The hyperfine ground state of an organic radical with 19 nuclei

A spin 1/2, S₁, has H = Σ A S₁·I (model values, MHz) with 1 × ¹⁴N (I = 1, A = 60), 1 × ¹H (I = 1/2, A = 20), 4 × ¹⁹F (I = 1/2, A = 8), 6 × ¹⁹F (I = 1/2, A = 6), 2 × ¹⁹F (I = 1/2, A = 5), 1 × ¹H (I = 1/2, A = 4), 1 × ¹H (I = 1/2, A = 1) and 3 × ¹H (I = 1/2, A = −30). Bound the lowest energy E₀.

Bounds are rounded outwards (lower ones down, upper ones up), term by term in the sums for δ. Errors come from the printed bounds.

E₀ is at least the sum of the minima of H's parts, and for spins a ≤ b a dot product lies between −a(b+1) and ab. Nucleus by nucleus, E₀ ≥ −60×(1/2)×(1 + 1) − 20×(1/2)×(1/2 + 1) − 4×8×(1/2)×(1/2 + 1) − 6×6×(1/2)×(1/2 + 1) − 2×5×(1/2)×(1/2 + 1) − 4×(1/2)×(1/2 + 1) − 1×(1/2)×(1/2 + 1) − 3×30×(1/2)×(1/2) = −159.75.

Call the groups' total spins S₂ to S₉. A star of bonds has no sign problem, so by Perron–Frobenius the ground state has each at its largest size, K = 1 for S₂, 1/2 for S₃, 4×1/2 = 2 for S₄, 6×1/2 = 3 for S₅, 2×1/2 = 1 for S₆, 1/2 for S₇, 1/2 for S₈ and 3×1/2 = 3/2 for S₉. Lieb–Mattis gives its total spin, S = |1 + 1/2 + 2 + 3 + 1 + 1/2 + 1/2 − 3/2 − 1/2| = 13/2. The collinear state gives E₀ ≤ −(1/2)×(60×1 + 20×1/2 + 8×2 + 6×3 + 5×1 + 4×1/2 + 1×1/2 + 30×3/2) = −78.25, and group by group E₀ ≥ −60×(1/2)×(1 + 1) − 20×(1/2)×(1/2 + 1) − 8×(1/2)×(2 + 1) − 6×(1/2)×(3 + 1) − 5×(1/2)×(1 + 1) − 4×(1/2)×(1/2 + 1) − 1×(1/2)×(1/2 + 1) − 30×(1/2)×(3/2) = −130.25.

Slice the couplings into nested layers, each with one coupling to a sum of spins S(…):
  40 S₁·S₂ ≥ −40×(1/2)×(1 + 1) = −40
  12 S₁·S(2,3) ≥ −12×(1/2)×(3/2 + 1) = −15
  2 S₁·S(2,3,4) ≥ −2×(1/2)×(7/2 + 1) = −4.5
  S₁·S(2,3,4,5) ≥ −1×(1/2)×(13/2 + 1) = −3.75
  S₁·S(2…6) ≥ −1×(1/2)×(15/2 + 1) = −4.25
  3 S₁·S(2…7) ≥ −3×(1/2)×(8 + 1) = −13.5
  S₁·S(2…8) ≥ −1×(1/2)×(17/2 + 1) = −4.75
  −30 S₁·S₉ ≥ −30×(1/2)×(3/2) = −22.5
So E₀ ≥ −108.25.

The negative couplings give at least −22.5, and the positive ones can be treated better. For spin 1/2 and A > 0 the ground state has every group up and the central spin down, mixed with single flip-flops. Its energy is −ΣAK/2 − δ, where the secular equation reads δ = Σ A²K/(2ΣAK + 2δ − A). Here 2ΣAK = 223 and A²K = 60²×1 = 3600, 20²×1/2 = 200, 8²×2 = 128, 6²×3 = 108, 5²×1 = 25, 4²×1/2 = 8, 1²×1/2 = 0.5. The right side falls with δ, so upper and lower bounds alternate, starting from half the largest A:
  δ ≤ 30 gives δ ≥ 3600/223 + 200/263 + 128/275 + 108/277 + 25/278 + 8/279 + 0.5/282 ≥ 16.14 + 0.76 + 0.46 + 0.38 + 0.08 + 0.02 + 0.001 = 17.841
  δ ≥ 17.841 gives δ ≤ 3600/198.682 + 200/238.682 + 128/250.682 + 108/252.682 + 25/253.682 + 8/254.682 + 0.5/257.682 ≤ 18.12 + 0.84 + 0.52 + 0.43 + 0.1 + 0.04 + 0.002 = 20.052
  δ ≤ 20.052 gives δ ≥ 3600/203.104 + 200/243.104 + 128/255.104 + 108/257.104 + 25/258.104 + 8/259.104 + 0.5/262.104 ≥ 17.724 + 0.822 + 0.501 + 0.42 + 0.096 + 0.03 + 0.001 = 19.594
  δ ≥ 19.594 gives δ ≤ 3600/202.188 + 200/242.188 + 128/254.188 + 108/256.188 + 25/257.188 + 8/258.188 + 0.5/261.188 ≤ 17.806 + 0.826 + 0.504 + 0.422 + 0.098 + 0.031 + 0.002 = 19.689
So E₀ ≥ −22.5 − (223/4 + 19.689) = −97.939.

From above, couple spins of sizes a and b to c (a ⊗ b → c), step by step. In a coupled state Sᵢ acts as gᵢS(X) (projection theorem), with g = 1 at first. Joining X to Y adds the energy G times the product S(X)·S(Y), where G = Σ A gᵢgⱼ over the bonds between them:
  Align S(1,9) to 2: g = 1/4 for spin 1/2 and 3/4 for spin 3/2, inner bonds −30×0.75 = −22.5.
  Align S(3…7) to 7: g = 1/14 for spin 1/2, 1/7 for spin 1, 2/7 for spin 2 and 3/7 for spin 3.
  S(1,9) with S₂, 2 ⊗ 1 → 1: product (2 − 6 − 2)/2 = −3, G = 60×(1/4) = 15, energy −45; g scales by (6 − 3)/2 = 3/2 and −1/2.
  S(1,2,9) with S(3…7), 1 ⊗ 7 → 6: product (42 − 2 − 56)/2 = −8, G = 20×(1/14)×(3/8) + 8×(2/7)×(3/8) + 6×(3/8)×(3/7) + 5×(1/7)×(3/8) + 4×(1/14)×(3/8) = 153/56, energy −153/7; g scales by (2 − 8)/42 = −1/7 and 8/7.
  S(1…7,9) with S₈, 6 ⊗ 1/2 → 13/2: product (48.75 − 42 − 0.75)/2 = 3, G = 1×(−3/56) = −3/56, energy −9/56.
So E₀ ≤ −22.5 − 45 − 153/7 − 9/56 = −5013/56, with S = 13/2.

Diagonalizing 302 states certifies −95.259 ≤ E₀ ≤ −95.258 MHz. Measured from the upper end, and relative to the 17.008 that it gains below the collinear state, the errors are 379% for nuclei, 206% for groups, 76% for layers, 16% for δ and 34% for the coupled state. At total Sᶻ = 13/2, ⟨Sᶻ⟩ ≈ −0.349 for S₁, 0.771 for S₂, 0.453 for S₃, 1.939 for S₄, 2.941 for S₅, 0.985 for S₆, 0.495 for S₇, 0.500 for S₈ and −1.235 for S₉.